Is there a gap in a weighted Fredkin chain?

Each site of an infinite chain has the states |u⟩, |d⟩, and H = Σhᵢ, where hᵢ acts on 3 consecutive sites as P₁ + P₂, with orthogonal projectors on
P₁: |udu⟩ − 4|uud⟩
P₂: 2|dud⟩ − 3|udd⟩
Bound Δ, the infimum of the positive spectrum over all finite defects and domain walls between zero-energy states.

All bounds are rounded outwards (lower ones down, upper ones up). The percentage width comes from the printed bounds.

The moves conserve the count N(d). Up to period 3, the repeating patterns on which no term acts are u and d.

Upper bounds. H maps a finite defect in such patterns only to other shapes and positions of it, and any positive level among these is at least Δ (z is the Bloch phase per step, tried at ±1). A search of hundreds of defects for low levels gave these examples:
- …uuu d uuu… only hops, in steps of 1. On it 17H = 17 − 4z − 4z⁻¹. At z = 1 this is 9/17.
- …ddd u ddd… only hops, in steps of 1. On it 13H = 13 − 6z − 6z⁻¹. At z = 1 this is 1/13.
- …ddd uudd uuu… reaches more than 1000 shapes. Keeping 3, 10, 40, 200, 1000 of them, always adding the narrowest neighbour (widths up to 5, 6, 8, 15, 29), and minimizing ⟨H²⟩/⟨H⟩, which ignores zero modes, gives Δ ≤ 0.604, 0.326, 0.0966, 0.03195, 0.0309641.

On 4 sites, h₁+h₂ splits the strings on which it acts into connected classes:
uuud uudu uduu: [[16,−4,0], [−4,17,−4], [0,−4,1]]/17, eigenvalues 0, 13/17, 21/17
uudd udud: [[361,−154], [−154,81]]/221, characteristic polynomial 221x² − 442x + 25, eigenvalues 0.0583, 1.94
uddu duud dudu: [[153,0,−102], [0,208,−52], [−102,−52,81]]/221, characteristic polynomial x(221x² − 442x + 217), eigenvalues 0, 0.865, 1.13
uddd dudd ddud: [[9,−6,0], [−6,13,−6], [0,−6,4]]/13, eigenvalues 0, 7/13, 19/13

On 5 sites, h₁+h₂+h₃ has these classes:
uuuud uuudu uuduu uduuu: [[16,−4,0,0], [−4,17,−4,0], [0,−4,17,−4], [0,0,−4,1]]/17, characteristic polynomial x(x − 1)(289x² − 578x + 257), eigenvalues 0, (17 − 4√2)/17, 1, (17 + 4√2)/17
uuudd uudud uuddu uduud ududu: [[361,−154,0,0,0], [−154,289,0,−52,0], [0,0,361,0,−154], [0,−52,0,221,−52], [0,0,−154,−52,94]]/221, eigenvalues 0.0552, 0.668, 1.11, 1.96, …
uuddd ududd uddud duudd dudud: [[361,−154,0,0,0], [−154,234,−102,0,0], [0,−102,221,0,−102], [0,0,0,361,−154], [0,0,−102,−154,149]]/221, eigenvalues 0.0439, 0.486, 1.26, 2.03, …
udduu duuud duudu duduu: [[153,0,0,−102], [0,208,−52,0], [0,−52,221,−52], [−102,0,−52,81]]/221, characteristic polynomial x(x − 1)(3757x² − 7514x + 3481), eigenvalues 0, 0.729, 1, 1.27
udddu duddu dduud ddudu: [[153,−102,0,0], [−102,221,0,−102], [0,0,208,−52], [0,−102,−52,81]]/221, characteristic polynomial x(x − 1)(2873x² − 5746x + 2209), eigenvalues 0, 0.519, 1, 1.48
udddd duddd ddudd dddud: [[9,−6,0,0], [−6,13,−6,0], [0,−6,13,−6], [0,0,−6,4]]/13, characteristic polynomial x(x − 1)(169x² − 338x + 97), eigenvalues 0, (13 − 6√2)/13, 1, (13 + 6√2)/13

Lower bounds. Let εₘ be the least nonzero level of m consecutive terms with open ends. Terms more than 2 apart commute, so their products are ≥ 0, and ‖h‖ ≤ 1. Squaring the block and adding its translates, as Knabe did, then gives Δ ≥ (mεₘ − 2²)/(m − 2), which no length below makes positive. More flexibly, a semidefinite program makes Σᵢⱼhᵢhⱼ/(m − |i − j|) − γΣhᵢ/m + Y⊗1 − 1⊗Y ≥ 0 on the block, where Y acts on the excited states of m − 1 terms, within each class of strings that they connect. Over all translates Y cancels and only distant products are missing, so H² ≥ γH and Δ ≥ γ.
m | largest matrix | εₘ ≥ | in the class of | unknowns in Y | γ | seconds
3 | 5 | 0.0439 | uuddd | 12 | fails (≈ −0.20) | 0.02
4 | 9 | 0.0379 | uudddd | 54 | 0.0297 | 0.07
5 | 14 | 0.0351 | uuddddd | 200 | 0.03085 | 0.1
6 | 28 | 0.0336 | uudddddu | 720 | 0.030947 | 0.4
7 | 48 | 0.0323 | uuddddddu | 2520 | 0.0309604 | 4
8 | 90 | 0.0317 | uudddddddu | – | not run | 0.05
9 | 165 | 0.0314 | uuddddddddu | – | not run | 0.1

What mattered at m = 6. Each version of that inequality is limited by a worst block state (uncertified), whose products at distance 0, 1, … add up to about the best γ, in units of its energy. With Y = 0 it has 1, 3, 9, 19, 34, 34% of its energy on successive terms, whereas Y forces equal shares.
version | % of its energy in the leading parts of h | products by distance | γ
Y = 0 | P₂: 63, P₁: 37 | 1.000, −0.947, −0.249, 0.0002, ≈0, ≈0 | none
no products beyond distance 2 | P₂: 57, P₁: 43 | 1.0000, −0.8905, −0.0794 | 0.03006
full | P₂: 57, P₁: 43 | 1.0000, −0.8921, −0.0773, 0.0004, ≈0, ≈0 | 0.030947

So 0.0309604 ≤ Δ ≤ 0.0309641, a width of 0.012% of the upper bound.